Cluster expansion of a lattice gas on the two-sublattice bcc lattice: how to share the energy among clusters

The infinite two-sublattice bcc lattice consists of the integer points (x, y, z) with all three coordinates even (type A) or all odd (type B), with metric R² = x² + y² + z². Each site has an occupation n = 0 or 1, and H = Σ V nᵢnⱼ + Σ W nᵢnⱼnₖ − Σ μ nᵢ, counting each pair once, with couplings labelled by symmetry class. W acts on every image of the triangle (0,0,0), (2,0,0), (1,1,1) (6 per site).

class | R² | example | pairs per site
1 | 3 | (0,0,0) to (1,1,1), A–B | 4
2 | 4 | (0,0,0) to (2,0,0), A–A | 3/2

Bound the ground-state energy per site, E₀, for (V₁, V₂, W, μ) = (5, −1, 2, 51) and (5, 3, −2, 27).

With spatial averages θ = ⟨n⟩, P = ⟨nᵢnⱼ⟩ and T = ⟨nᵢnⱼnₖ⟩, the energy per site is E = 4V₁P₁ + (3/2)V₂P₂ + 6WT − (1/2)μθ_A − (1/2)μθ_B. If a cluster's energy ε averages to E over its symmetry images, then E₀ ≥ min ε. Equal shares divide each coefficient by the number of such terms in the cluster. Optimized shares, from a linear program, move weight between terms that are congruent under the lattice's symmetries. Consistent marginals also allow differences of congruent products that are not in H, which average to zero too. Every bound is checked exactly on all states. The clusters need not be nested, and a site's letter also stands for its value.

sites | cluster | terms in θ_A, θ_B, P₁, P₂, T | states up to symmetry
9 | a (0,0,0), b (2,0,0), c (0,2,0), d (2,2,0), e (1,1,1), f (0,0,2), g (2,0,2), k (0,2,2), l (2,2,2) | 8, 1, 8, 12, 12 | 44
10 | a (0,0,0), b (2,0,0), c (0,2,0), d (2,2,0), e (−1,1,1), f (3,1,1), g (0,0,2), k (2,0,2), l (0,2,2), m (2,2,2) | 8, 2, 8, 12, 8 | 123
12 | a (0,0,0), b (2,0,0), c (0,2,0), d (2,2,0), e (1,−1,1), f (−1,1,1), g (3,1,1), k (1,3,1), l (0,0,2), m (2,0,2), o (0,2,2), p (2,2,2) | 8, 4, 16, 12, 16 | 354
13 | a (0,0,0), b (2,0,0), c (0,2,0), d (2,2,0), e (1,−1,1), f (−1,1,1), g (1,1,1), k (3,1,1), l (1,3,1), m (0,0,2), o (2,0,2), p (0,2,2), r (2,2,2) | 8, 5, 24, 12, 28 | 708

For (5, −1, 2, 51), take vacancies only where x + y + z ≡ 0 mod 4 (4-site cell, space group Fm-3m). Its moments (θ_A, θ_B, P₁, P₂, T) are (1/2, 1, 1/2, 0, 0), so E₀ ≤ −113/4. The table gives a lowest state of each cluster under equal shares, and its lower bounds. Gaps, in brackets, are relative to the ordering energy (a uniformly random configuration’s energy minus this one’s), −155/8 + 113/4 = 71/8. Consistent marginals gain nothing over optimized shares on these clusters. An entry “same” repeats the bound to its left.

sites | lowest state | equal | optimized
9 | 011011001 | −113/4 | same
10 | 0011111100 | −57/2 (2.8%) | −113/4
12 | 011011111001 | −113/4 | same
13 | 0110111111001 | −113/4 | same

So E₀ = −113/4. On 10 sites equal shares pick 0011111100, which, averaged over the cluster's symmetries, gives ⟨ac⟩ = 0 but ⟨ab⟩ = 1/2, although these are congruent.

For (5, 3, −2, 27), take the full lattice. Its moments are (1, 1, 1, 1, 1), so E₀ ≤ −29/2. Gaps, in brackets, are relative to the ordering energy, −71/8 + 29/2 = 45/8. Consistent marginals gain nothing over optimized shares on these clusters.

sites | lowest state | equal | optimized
9 | 111111111 | −29/2 | same
10 | 0101110101 | −59/4 (4.4%) | −29/2
12 | 111111111111 | −29/2 | same
13 | 1111111111111 | −29/2 | same

So E₀ = −29/2.

The linear programs for the two largest clusters took 0.1 s on 12 sites and 0.4 s on 13 sites.